Cutting a C₂₂H₁₆ hydrocarbon with four hexagons into fragments: lower bounds in the Hubbard model

The molecule is C₂₂H₁₆, with the SMILES C=CC(=C)c1ccc2ccc3c4ccccc4ccc3c2c1. Its 22 carbons, numbered in that order, have one π orbital each, and the 25 bonds are 1–2–3–4, 5–6–…–22, 3–5, 5–22, 8–21, 11–20 and 12–17. The Hamiltonian is H = −t Σ hᵢⱼ + U Σ nᵢ↑nᵢ↓, where hᵢⱼ = Σσ (c†ᵢσ cⱼσ + h.c.) hops along a bond. Here t = 1 and U = 6, so energies are in units of t.

We bound E₀, the lowest energy of this finite lattice model with 22 π electrons, using interacting pieces of at most six atoms.

Bounds are rounded outwards (lower ones down, upper ones up, after a tiny safety margin that can shift even round values). Gaps and percentages come from the printed numbers.

From above, the best determinant found, which breaks spin symmetry with |n↑ − n↓| up to 0.95, gives −8.019 and a matrix-product state of bond dimension 300 gives E₀ ≤ −10.244, with a hopping energy of −19.0. For a lower bound, put xᵢ = nᵢ − 1 and qᵢ = xᵢ²/2. Since Σxᵢ = 0, the on-site terms equal 6Σqᵢ. If H is cut into pieces, E₀ is at least the sum of their lowest eigenvalues, each taken over all electron numbers N and spins S (Anderson's bound).

Start with the bonds. Each term is shared equally among those of the 25 pieces that contain it. Like pieces share a row.

piece | how many | N, S | energy ≥
−h₁₂ + 6q₁ + 3q₂ | 1 | 2, 0 | −0.7604
−h₂₃ + 3q₂ + 2q₃ | 11 | 2, 0 | −1.1085
−h₃₄ + 2q₃ + 6q₄ | 1 | 2, 0 | −0.8285
−h₃₅ + 2(q₃ + q₅) | 6 | 2, 0 | −1.2361
−h₆₇ + 3(q₆ + q₇) | 6 | 2, 0 | −1.0001

So E₀ ≥ −0.7604 − 11×1.1085 − 0.8285 − 6×1.2361 − 6×1.0001 = −27.1996. The pieces' ground states disagree: ⟨q₃⟩ is 0.073 in {3, 4} but 0.138 in {3, 5} (the trial state has 0.072). Moving a little of a term to the piece where it contributes the higher energy raises the sum.

The next table tunes the shares, then adds a free-electron piece that spans the whole graph (its minimum is −Σ|one-electron levels|), and then lets overlapping pieces trade terms Sᵢ·Sⱼ, xᵢxⱼ and longer hops that cancel in the sum. A piece that lies inside a larger one is dropped. A linking piece is a bond that those rings miss, with its neighbours if that makes at most six.

pieces | how many | atoms in each | equal | tuned | free piece | trades | gap/hopping energy | seconds
bonds | 25 | 2 | −27.20 | −26.92 | −22.37 | −22.37 | 64% | 4.8
stars (an atom and its neighbours) | 20 | 3–4 | −15.55 | −12.75 | −12.75 | −12.68 | 13% | 5.6
connected triples | 36 | 3 | −17.47 | −15.13 | −15.13 | −15.07 | 25% | 8.6
hexagons with linking pieces | 6 | 5–6 | −13.79 | −13.15 | −13.15 | −13.10 | 15% | 13
connected sets of four | 60 | 4 | −17.02 | −12.42 | −12.42 | −12.03 | 9.4% | 130
bonds with all their neighbours | 23 | 4–6 | −14.92 | −11.85 | −11.85 | −11.55 | 6.9% | 98

For the bonds with all their neighbours, the three steps remove 66%, 0% and 6% of the equal shares' gap. The stars end above the hexagons with linking pieces, although the latter have up to six atoms.

Here is a whole certificate on the hexagons with linking pieces, with the shares from the column “tuned” rounded. A piece's slack is its mean in the trial state less its bound.

piece | copies | N, S | energy ≥ | slack
−h₁₂ − 0.8h₂₃ − 0.5h₃₄ − 0.3h₃₅ + 6q₁ + 5.9q₂ + 2.9(q₃ + q₄) − 0.1q₅ | 1 | 4, 0 or 6, 0 | −1.230 | 0.029
−0.2h₂₃ − 0.5(h₃₄ + h₅₆) − 0.7h₃₅ − 0.3h₅,₂₂ + 0.1q₂ + 3.1(q₃ + q₄) + 4.9q₅ + 0.6q₆ − 0.1q₂₂ | 1 | 5, 1/2 or 7, 1/2 | −0.972 | 0.167
−0.5h₅₆ − 0.7h₅,₂₂ − (h₆₇ + h₇₈ + h₂₁,₂₂) − 0.4h₈,₂₁ + 1.2q₅ + 5.4q₆ + 6q₇ + 2.8q₈ + 2.2q₂₁ + 6.1q₂₂ | 1 | 6, 0 | −2.450 | 0.456
−(h₈₉ + h₉,₁₀ + h₁₀,₁₁ + h₂₀,₂₁) − 0.6h₈,₂₁ − 0.5h₁₁,₂₀ + 3.2q₈ + 6(q₉ + q₁₀) + 2.3q₁₁ + 3.8(q₂₀ + q₂₁) | 1 | 6, 0 | −2.879 | 0.941
−(h₁₁,₁₂ + h₁₇,₁₈ + h₁₈,₁₉ + h₁₉,₂₀) − 0.5h₁₁,₂₀ − 0.6h₁₂,₁₇ + 3.7q₁₁ + 4.1q₁₂ + 3.3q₁₇ + 6(q₁₈ + q₁₉) + 2.2q₂₀ | 1 | 6, 0 | −2.861 | 0.938
−(h₁₂,₁₃ + h₁₃,₁₄ + h₁₄,₁₅ + h₁₅,₁₆ + h₁₆,₁₇) − 0.4h₁₂,₁₇ + 1.9q₁₂ + 6(q₁₃ + q₁₄ + q₁₅ + q₁₆) + 2.7q₁₇ | 1 | 6, 0 | −2.792 | 0.408

So E₀ ≥ −1.230 − 0.972 − 2.450 − 2.879 − 2.861 − 2.792 = −13.184. The slacks add up to 2.939, which is this certificate's gap up to rounding, and 32% of that lies in the piece on {8, 9, 10, 11, 20, 21}. The best entry in the table of all the cuts gives −11.55 ≤ E₀ ≤ −10.244.